Casimir bounds for spins 2 on a tetrahedron with a dangling site on each vertex

All 8 sites have spin s = 2. H = Σ J Sᵢ·Sⱼ over 10 bonds:
J = 1 on 1–2, 1–3, 1–4, 1–5, 2–3, 2–4, 2–6, 3–4, 3–7, 4–8
Bound E₀, the lowest of its 390,625 energies, by splitting H into solvable pieces.

Bounds are rounded outwards (lower ones down, upper ones up). Gaps, the slack and its shares come from the printed numbers.

If H is a sum of pieces, E₀ is at least the sum of their lowest eigenvalues. S(A) sums the spins on the sites A, so S(A)² = Σ s(s+1) + 2Σ Sᵢ·Sⱼ. Two such spins of sizes a and b, coupled to c (written a ⊗ b → c), have S(A)·S(B) = [c(c+1) − a(a+1) − b(b+1)]/2. Images are under the 24 symmetries generated by (3 4)(7 8), (1 2)(5 6) and (2 3)(6 7).

Minimizing each bond, E₀ ≥ −10×2×(2 + 1) = −60. That would need S₁·S(2,3,4,5) = −4×6 = −24, below its minimum −18.

A star is a site with some of its neighbours. A linear program shares the couplings among stars:
  0.5 S₁·S(2,3,4,5) ≥ −0.5×2×(8 + 1) = −9; likewise S₂·S(1,3,4,6), S₃·S(1,2,4,7) and S₄·S(1,2,3,8)
  0.5 S₁·S₅ ≥ −0.5×2×(2 + 1) = −3; likewise S₂·S₆, S₃·S₇ and S₄·S₈
Pairs in several pieces get their full J: 2×0.5 = 1 on 1–2, 1–5 (and pairs equivalent by symmetry). So E₀ ≥ −4×9 − 4×3 = −48. No weights do better: ⟨Sᵢ·Sⱼ⟩ = −4 on 1–2, 1–3, 1–4, 2–3, 2–4, 3–4; −6 on 1–5, 2–6, 3–7, 4–8 obeys all such inequalities at this energy. But it makes S(1,2,3,4)² = 24 + 2×(−6×4) = −24, below its minimum 0.

Adding triangles and tetrahedra:
  0.5 S(1,2,3,4)² ≥ 0
  S₁·S₅ ≥ −2×(2 + 1) = −6; likewise S₂·S₆, S₃·S₇ and S₄·S₈
Subtract the squares' s(s+1) terms, 2×6 = 12. So E₀ ≥ −4×6 − 12 = −36. Bicliques such as S(1,2)·S(3,4) gain nothing.

S(A)², S(B)² and S(A)·S(B) commute, so mixed pieces are solvable too, bonded or not:
  0.3 S₁·S(2,3,4,5) + 0.06 S(2,3,4,5)² is least at 2 ⊗ 5 → 3: 0.3×(−12) + 0.06×30 = −1.8 [4 images]
  −0.12 S₅·S(2,3,4) + 0.04 S(2,3,4)² is least at 2 ⊗ 3 → 5: −0.12×6 + 0.04×12 = −0.24 [4 images]
  0.7 S₁·S₅ ≥ −0.7×2×(2 + 1) = −4.2; likewise S₂·S₆, S₃·S₇ and S₄·S₈
Pairs in several pieces get their full J: 2×0.3 + 2×0.12 + 2×0.08 = 1 on 1–2; 0.7 + 0.3 = 1 on 1–5; 0.12 − 0.12 = 0 on 1–6 (and pairs equivalent by symmetry). Subtract the squares' s(s+1) terms, 1.44×6 = 8.64. So E₀ ≥ −4×1.8 − 4×0.24 − 4×4.2 − 8.64 = −33.6.

Any state's mean energy bounds E₀ from above. A collinear state with 3, 4, 5, 6 down frustrates 1–2, 3–4 and gives −8×4 + 2×4 = −24. In a coupled state Sᵢ acts as gᵢS(A) (projection theorem), with g = 1 at first. Joining A to B adds the energy K times the product S(A)·S(B), where K = Σ J gᵢgⱼ over the bonds between them:
  Align S(1,6) to 4: g = 1/2.
  Align S(2,5) to 4: g = 1/2.
  Align S(3,8) to 4: g = 1/2.
  Align S(4,7) to 4: g = 1/2.
  S(1,6) with S(2,5), 4 ⊗ 4 → 0: product (0 − 20 − 20)/2 = −20, K = 3×1×(1/2)×(1/2) = 0.75, energy −15.
  S(3,8) with S(4,7), 4 ⊗ 4 → 0: product (0 − 20 − 20)/2 = −20, K = 3×1×(1/2)×(1/2) = 0.75, energy −15.
So E₀ ≤ −2×15 = −30, with S = 0.

method | certified E₀ | relative gap to −31.427
10 bonds | ≥ −60.000 | 91%
+ 44 stars | ≥ −48.000 | 53%
+ 5 triangles and tetrahedra | ≥ −36.000 | 15%
+ 3 bicliques | ≥ −36.000 | 15%
12 pieces as above | ≥ −33.600 | 6.9%
SDP, ⟨O†O⟩ ≥ 0 for O linear in the spins (4 moments, <0.1 s) | ≥ −36.001 | 15%
SDP, O quadratic (36 moments, <0.1 s) | ≥ −31.827 | 1.3%
collinear | ≤ −24.000 | 24%
coupled | ≤ −30.000 | 4.5%
matrix-product state (45 multiplets kept, S = 0, 0.8 s) | ≤ −31.427 | 0

Uncertified ⟨Sᵢ·Sⱼ⟩, averaged over images, in the matrix-product state (coupled state in brackets): −1.56 (−1.67) on 1–2, −5.52 (−5.00) on 1–5. The last split's slack, −31.427 + 33.6 = 2.173, divides among its pieces by how far their means in that state (from unrounded correlations) exceed their minima:
piece | mean | minimum | share with images
0.7 S₁·S₅ | −3.862 | −4.2 | 62%
0.3 S₁·S(2,3,4,5) + 0.06 S(2,3,4,5)² | −1.677 | −1.8 | 23%
−0.12 S₅·S(2,3,4) + 0.04 S(2,3,4)² | −0.158 | −0.24 | 15%